Free energy of the Ising antiferromagnet on the bilayer triangular lattice

The infinite bilayer triangular lattice has sites A and B in each cell (x,y). The bonds are A–A(1,0), A–A(0,1), A–A(1,−1), A–B, B–B(1,0), B–B(0,1), B–B(1,−1) and their translates, where a bare letter means cell 0. Each site has a spin + or −, and δᵢⱼ is 1 for equal spins and 0 otherwise. The Boltzmann weight has a factor (3/5)^δᵢⱼ for each bond. Up to a shift of the energy's zero, that is H = −ΣJσᵢσⱼ with βJ = −0.255. Z sums these weights on a box of N sites with free boundaries. Bound p = lim (ln Z)/N, which is −βf per site.

Bounds are rounded outwards (lower ones down, upper ones up). Gaps and percentages come from the printed numbers, unless stated otherwise.

Take the uniform product state. By Gibbs–Bogoliubov, p is at least any state's entropy plus its mean log weight, here ln 2 + (7/4) ln(3/5), so p ≥ −0.2008.

Order the sites by y, then x, then letter, and write the weight as a product of one factor W per site, which depends on that site and on a few earlier ones, its shield. Summing over the last site turns its W into a number R(shield), and so on backwards, so each site multiplies Z by between min R and max R. Moving a positive factor from some sites in one W to their translates in another leaves p unchanged, and can make R more even. Each site is numbered 0, and its shield 1, 2, … is the first k of its list, but always includes those before the semicolon, with which it interacts.
A: A(−1,0), A(1,−1), A(0,−1); B(−1,0), A(2,−1), B(1,−1), B(0,−1), B(2,−1), A(3,−1), A(−2,0), B(3,−1), B(−2,0)
B: A, B(−1,0), B(1,−1), B(0,−1); B(2,−1), A(−1,0), A(2,−1), B(3,−1), B(−2,0), A(1,−1), A(3,−1), A(−2,0)
Shield states are listed up to reversing all spins.

With nothing moved, only the sites that interact with site 0 matter.
A: W = (3/5)^(δ₀₁ + δ₀₂ + δ₀₃), so R(+++) = 27/125 + 1 = 152/125, R(++−) = R(+−+) = R(+−−) = 9/25 + 3/5 = 24/25.
B: W = (3/5)^(δ₀₁ + δ₀₂ + δ₀₃ + δ₀₄), so R(++++) = 81/625 + 1 = 706/625, R(++−−) = R(+−+−) = R(+−−+) = 2×9/25 = 18/25, and otherwise R = 102/125.
Hence 24/25 × 18/25 ≤ e^(2p) ≤ 152/125 × 706/625, and −0.185 ≤ p ≤ 0.159.

At k = 3, move factors from 1,3 of A to 0,2 of A; 2,3 of A to 0,1 of A; 2,4 of B to 0,3 of B and 3,4 of B to 0,2 of B.
A: W = (3/5)^(δ₀₁ + δ₀₂ + δ₀₃) · (10/9)^(δ₀₁ + δ₀₂ − δ₁₃ − δ₂₃), so R(+++) = 27/125 + 81/100 = 513/500, R(++−) = 4/9 + 3/5 = 47/45, R(+−+) = R(+−−) = 9/25 + 3/5 = 24/25.
B: W = (3/5)^(δ₀₁ + δ₀₂ + δ₀₃ + δ₀₄) · (8/7)^(δ₀₂ + δ₀₃ − δ₂₄ − δ₃₄), so R(++++) = 0.1296 + 0.7656 = 0.8952, R(+++−) = 0.2821 + 0.6000 = 0.8821, R(++−+) = R(+−++) = 0.2160 + 0.6000 = 0.8160, R(++−−) = R(+−+−) = 2×0.3600 = 0.7200, R(+−−+) = 0.3600 + 0.4702 = 0.8302, R(+−−−) = 0.4594 + 0.2160 = 0.6754.
Hence, rounding outwards, 24/25 × 0.6753 ≤ e^(2p) ≤ 47/45 × 0.8953, and −0.217 ≤ p ≤ −0.033.

At k = 5, move factors from 1,2 of A to 0,5 of A; 1,3 of A to 0,2 of A; 2,3 of A to 0,1 of A; 1,2 of B to 0,4 of A; 2,4 of B to 0,3 of B and 3,4 of B to 0,2 of B.
A: W = (3/5)^(δ₀₁ + δ₀₂ + δ₀₃) · (25/24)^(δ₀₅ − δ₁₂) · (10/9)^(δ₀₁ + δ₀₂ − δ₁₃ − δ₂₃) · (11/10)^δ₀₄, so R(+++++) = 1.015, R(++++−) = 1.038, R(+++−+) = 1.071, R(+++−−) = 0.207 + 0.891 = 1.098, R(++−++) = 1.065, R(++−+−) = 1.069, R(++−−+) = 1.078, R(++−−−) = 1.087, R(+−+++) = R(+−−−−) = 0.413 + 0.600 = 1.013, R(+−++−) = R(+−−−+) = 1.021, R(+−+−+) = R(+−−+−) = 1.035, R(+−+−−) = R(+−−++) = 1.048.
B: W = (3/5)^(δ₀₁ + δ₀₂ + δ₀₃ + δ₀₄) · (10/11)^δ₁₂ · (13/11)^(δ₀₃ − δ₂₄) · (14/13)^(δ₀₂ − δ₃₄), so R(+++++) = R(++++−) = 0.8321, R(+++−+) = R(+++−−) = 0.7954, R(++−++) = R(++−+−) = 0.7244, R(++−−+) = R(++−−−) = 0.3273 + 0.3591 = 0.6864, R(+−+++) = R(+−++−) = 0.2370 + 0.6000 = 0.8370, R(+−+−+) = R(+−+−−) = 0.6880, R(+−−++) = R(+−−+−) = 0.8182, R(+−−−+) = R(+−−−−) = 0.6874.
Hence, rounding outwards, 1.012 × 0.6864 ≤ e^(2p) ≤ 1.099 × 0.8371, and −0.183 ≤ p ≤ −0.041.

Next, arbitrary moved factors are optimized for each side separately, the lower one by a local search. The upper bound is then the Markov entropy decomposition, which replaces the entropy per site by that of a site given its shield. Gaps are relative to Δ = p + 0.2008, the gain over uniformly random states, which is 0.0924 at the midpoint of the best bounds.
k | shield states | p ≥ | p ≤ | gap/Δ | time
3 | 12 | −0.185 | −0.042 | 155% | 0.05 s
4 | 16 | −0.185 | −0.053 | 143% | 0.05 s
5 | 32 | −0.150 | −0.074 | 82% | 0.07 s
6 | 64 | −0.147 | −0.076 | 77% | 0.1 s
8 | 256 | −0.121 | −0.097 | 26% | 0.1 s
10 | 1,024 | −0.1130 | −0.1039 | 9.8% | 0.8 s
12 | 4,096 | −0.1101 | −0.1067 | 3.7% | 22 s

Adding A(2,−1) for A and B(2,−1) for B at k = 5 divides the gap by 1.7, while adding B(1,−1) for A and A(−1,0) for B at k = 6 removes 6.6% of it. The Bethe approximation, −0.0879, lies 20% of Δ above the best upper bound. At k = 8, the upper bound is 0.159 with nothing moved, no better with one-site factors, −0.094 with pairs, no better with triples and −0.097 with four-site factors, as with all factors. Leaving one site that doesn't interact with site 0 out of a k = 8 shield raises the unrounded upper bound by these shares of Δ: for A, B(−1,0) 10%, A(2,−1) 13%, B(1,−1) 13%, B(0,−1) 17%, B(2,−1) 4.4%; for B, B(2,−1) 11%, A(−1,0) 1.2%, A(2,−1) 0.74%, B(3,−1) 0.71%.

The local distribution that attains the k = 12 upper bound has, uncertified, ⟨δᵢⱼ⟩ = 0.402, against 0.500 in the product state. With the weight (3/5)^(δᵢⱼ) changed to w^(δᵢⱼ), w = 6/11 gives p ≤ −0.2382 and w = 33/50 gives p ≤ 0.0299. As p is convex in ln w, with slope (7/2)⟨δᵢⱼ⟩, chords to p ≥ −0.1101 prove 0.384 ≤ ⟨δᵢⱼ⟩ ≤ 0.420, averaged over bonds. For the entropy s = p − (7/2)⟨δᵢⱼ⟩ ln(3/5) that means 0.576 ≤ s ≤ 0.645, out of ln 2 = 0.693.